Two-mode Rabi model: lowest level of a sector

A doublet (σz = ±1, σ₊ = σ₋† = |↑⟩⟨↓|) couples to untruncated oscillators a and b. In units of a's quantum,
H = a†a + b†b + 0.1σz + 0.2(ab + a†b†)(σ₊ + σ₋).
Enclose the lowest energy E among the states that H connects to |0,0,↓⟩ (no quanta in a, none in b).

Bounds are rounded outwards (lower ones down, upper ones up). Gaps, misses and percentage errors come from the printed numbers.

abσ₊ annihilates |0,0,↓⟩, and a†b†σ₊ and a†b†σ₋ alternately generate |0,0,↓⟩, |1,1,↑⟩, |2,2,↓⟩, |3,3,↑⟩, |4,4,↓⟩, …. In this chain d(n) = ⟨n|H|n⟩ and β(n) = ⟨n−1|H|n⟩², counting sites from 0.
|2j,2j,↓⟩: d(2j) = 2j + 2j − 0.1 = 4j − 0.1, β(2j) = 0.04(2j)².
|2j+1,2j+1,↑⟩: d(2j+1) = (2j+1) + (2j+1) + 0.1 = 4j + 2.1, β(2j+1) = 0.04(2j+1)².
Thus d = −0.1, 2.1, 3.9, 6.1, 7.9, 10.1, 11.9, 14.1, … and β = 0, 0.04, 0.16, 0.36, 0.64, 1, 1.44, 1.96, ….

For any weight q > 0, a link can lower the energy by at most qψ(n)² + (β/q)ψ(n−1)², by a completed square. So H ≥ diag R, with R(n) = d(n) − q(n) − β(n+1)/q(n+1) and q(0) = 0. The weights q(2j) = 1.6(2j) and q(2j+1) = 1.6(2j+1) give
R(2j) = 4j − 0.1 − 1.6(2j) − 0.025(2j+1) = 0.75j − 0.125,
R(2j+1) = 4j + 2.1 − 1.6(2j+1) − 0.025(2j+2) = 0.75j + 0.45.
So R = −0.125, 0.45, 0.625, 1.2, 1.375, … and E ≥ R(0) = −0.125.

Now keep sites 0 to 3 exact. Beyond site 3, R(n) ≥ R(4) = 1.375 ≥ x = −0.1185, so there the pivots of H − x, eliminated inwards by p(n) = d(n) − x − β(n+1)/p(n+1), are at least q(n). From q(4) = 6.4, rounding down:
p(3): 6.2185 − 0.64/6.4 → 6.1185
p(2): 4.0185 − 0.36/6.1185 → 3.9596
p(1): 2.2185 − 0.16/3.9596 → 2.178
p(0): 0.0185 − 0.04/2.178 → 0.0001
All are positive, so E ≥ −0.1185. The state ψ = (100, −9, 1) has Σψ² = 10082 and Σdψ² = −1000 + 170.1 + 3.9 = −826, and the links subtract 2(900√0.04 + 9√0.16) ≥ 367.2, so ⟨H⟩ ≤ (−826 − 367.2)/10082 ≤ −0.1183.

The coupling lowers the level by S = d(0) − E ≈ 0.0184. Each row is a separate certificate, whose pivots keep more digits than the worked ones.
last site kept | lower (pivots) | upper (chain cut there) | gap/S | time
1 | −0.11845 | −0.11803 | 0.023 | 3 ms
2 | −0.1183673 | −0.1183608 | 3.5e-4 | 4 ms
3 | −0.118365836 | −0.118365755 | 4.4e-6 | 4 ms

The bound −0.125 misses by 36% of S, of which 73% is ⟨R⟩ − R(0) and 27% the dropped squares. Uncertified, ⟨a†a⟩ ≈ 0.00853, ⟨b†b⟩ ≈ 0.00853 and ⟨σz⟩ ≈ −0.983.

Second-order perturbation theory about site 0 gives −0.1 − 0.04/2.2 ≈ −0.1181818, which is too high by 1.0% of S. Fourth order adds (0.04/2.2²)(0.04/2.2 − 0.16/4) ≈ −0.0001803, and the sum, −0.1183621, is too high by 0.020% of S. Without the odd links (rotating-wave approximation) the lowest level is the unpaired |0,0,↓⟩, at −0.1, which is too high by 100% of S.

With the couplings scaled by λ, new round weights, and the miss and S taken from each row's upper bound:
λ | bound from the least R | E | its miss/S
0.25 | −0.102000 | [−0.101138, −0.101137] | 76%
0.5 | −0.10625 | [−0.10456, −0.10455] | 37%
1.5 | −0.1563 | [−0.1419, −0.1418] | 35%
2 | −0.2000 | [−0.1759, −0.1758] | 32%
3 | −0.3250 | [−0.2817, −0.2816] | 24%